Quantum Max Cut on a graph with 7 vertices and 13 edges

On 7 qubits, hᵢⱼ = (1 − SWAPᵢⱼ)/2 projects on a singlet. Bound the top eigenvalue λ of Σ hᵢⱼ over the 13 edges 1–2, 1–3, 2–3, 2–5, 2–6, 3–4, 3–5, 3–6, 4–5, 4–6, 5–6, 5–7, 6–7.

Bounds are rounded outwards (lower ones down, upper ones up). Percentages come from the printed bounds, and the share of λ that the matching achieves is rounded down.

Any state's score bounds λ from below. A maximum cut, {1,5,6} | {2,3,4,7}, misses 2–3, 3–4, 5–6, and scores 10/2 as a product state. Singlets on the matching 2–6, 3–4, 5–7 leave 1/4 on the other edges, and score 3 + 10/4 = 5.5.

From above, a star of d edges has Σh ≤ (d+1)/2, so the positive parts of 2⟨h⟩ − 1 form a fractional matching. Its dual, yᵢ + yⱼ ≥ 1 with y = 1/2 on every vertex, gives λ ≤ (13 + 3.5)/2 = 8.25.

Squares of Hermitian operators are nonnegative, and expand by h² = h and {hᵢⱼ, hᵢₖ} = (hᵢⱼ + hᵢₖ − hⱼₖ)/2. Images are under (5 6).
  (4 − 2(h₂₅ + h₅₆ + h₅₇) − (h₃₅ + h₄₅))² = 16 − 6(h₂₅ + h₅₆ + h₅₇) − 3.5(h₃₅ + h₄₅) − (h₂₃ + h₂₄ + h₃₆ + h₃₇ + h₄₆ + h₄₇) − 2(h₂₆ + h₂₇ + h₆₇) − 0.5h₃₄, weight 12, 2 images
  (3 − 2(h₁₂ + h₁₃ + h₂₃))² = 9 − 6(h₁₂ + h₁₃ + h₂₃), weight 16
  (3 − 2(h₃₄ + h₃₅ + h₄₅))² = 9 − 6(h₃₄ + h₃₅ + h₄₅), weight 7, 2 images
The weighted sum is ≥ 0, with constant 2×12×16 + 16×9 + 2×7×9 = 654. Dropping non-edges, each coefficient of −h should reach 96:
  1–2: 16×6 = 96
  1–3: 16×6 = 96
  2–3: 2×12×1 + 16×6 = 120
  2–5, 2–6: 12×6 + 12×2 = 96
  3–4: 2×12×0.5 + 2×7×6 = 96
  3–5, 3–6: 12×3.5 + 12×1 + 7×6 = 96
  4–5, 4–6: 12×3.5 + 12×1 + 7×6 = 96
  5–6: 2×12×6 = 144
  5–7, 6–7: 12×6 + 12×2 = 96
So λ ≤ 654/96 = 6.8125.

Diagonalization certifies 6.45486 ≤ λ ≤ 6.45487. Measured from the lower end, the stars are 28% off and these squares 5.5%. At level k of a hierarchy, a semidefinite program finds the best sum of squares of degree-k polynomials in Paulis or swaps:
  Pauli level 1 (16 moments): λ ≤ 8.5474, 32% off
  swap level 1 (81 moments): λ ≤ 6.4931, 0.59% off
  Pauli level 2 (81 moments): λ ≤ 6.4650, 0.16% off
  swap level 2 (141 moments, 0.7 s): λ ≤ 6.45487, <0.001% off

Uncertified ⟨h⟩ at swap level 1 (in brackets, the top eigenstate), for one edge of each symmetry class: 0.57 (0.58) on 1–2, 0.83 (0.85) on 1–3, 0.09 (0.05) on 2–3, 0.64 (0.63) on 2–5, 0.29 (0.18) on 3–4, 0.49 (0.51) on 3–5, 0.54 (0.58) on 4–5, 0.004 (0.00) on 5–6, 0.69 (0.67) on 5–7. The relaxation puts 7.546 on the 21 pairs within {1…7}, where a total spin ≥ 1/2 allows (7 − 1)(7 + 3)/8 = 7.5. That constraint alone gives 6.4848, closing 22% of the gap.

Total spin 7/2 scores 0. For each lower total spin S, the top eigenvalue, and its bound from swap level 1 with ⟨hS²⟩ = S(S+1)⟨h⟩ imposed:
  S = 5/2, irrep [6,1], dimension 7 − 1 = 6: 3.192; bound 3.193
  S = 3/2, irrep [5,2], dimension 21 − 7 = 14: 5.349; bound 5.356
  S = 1/2, irrep [4,3], dimension 35 − 21 = 14: 6.455; bound 6.462
Only S = 1/2 has a bound reaching λ.

By the printed squares alone, the matching achieves 5.5/6.8125 ≥ 80.7% of λ.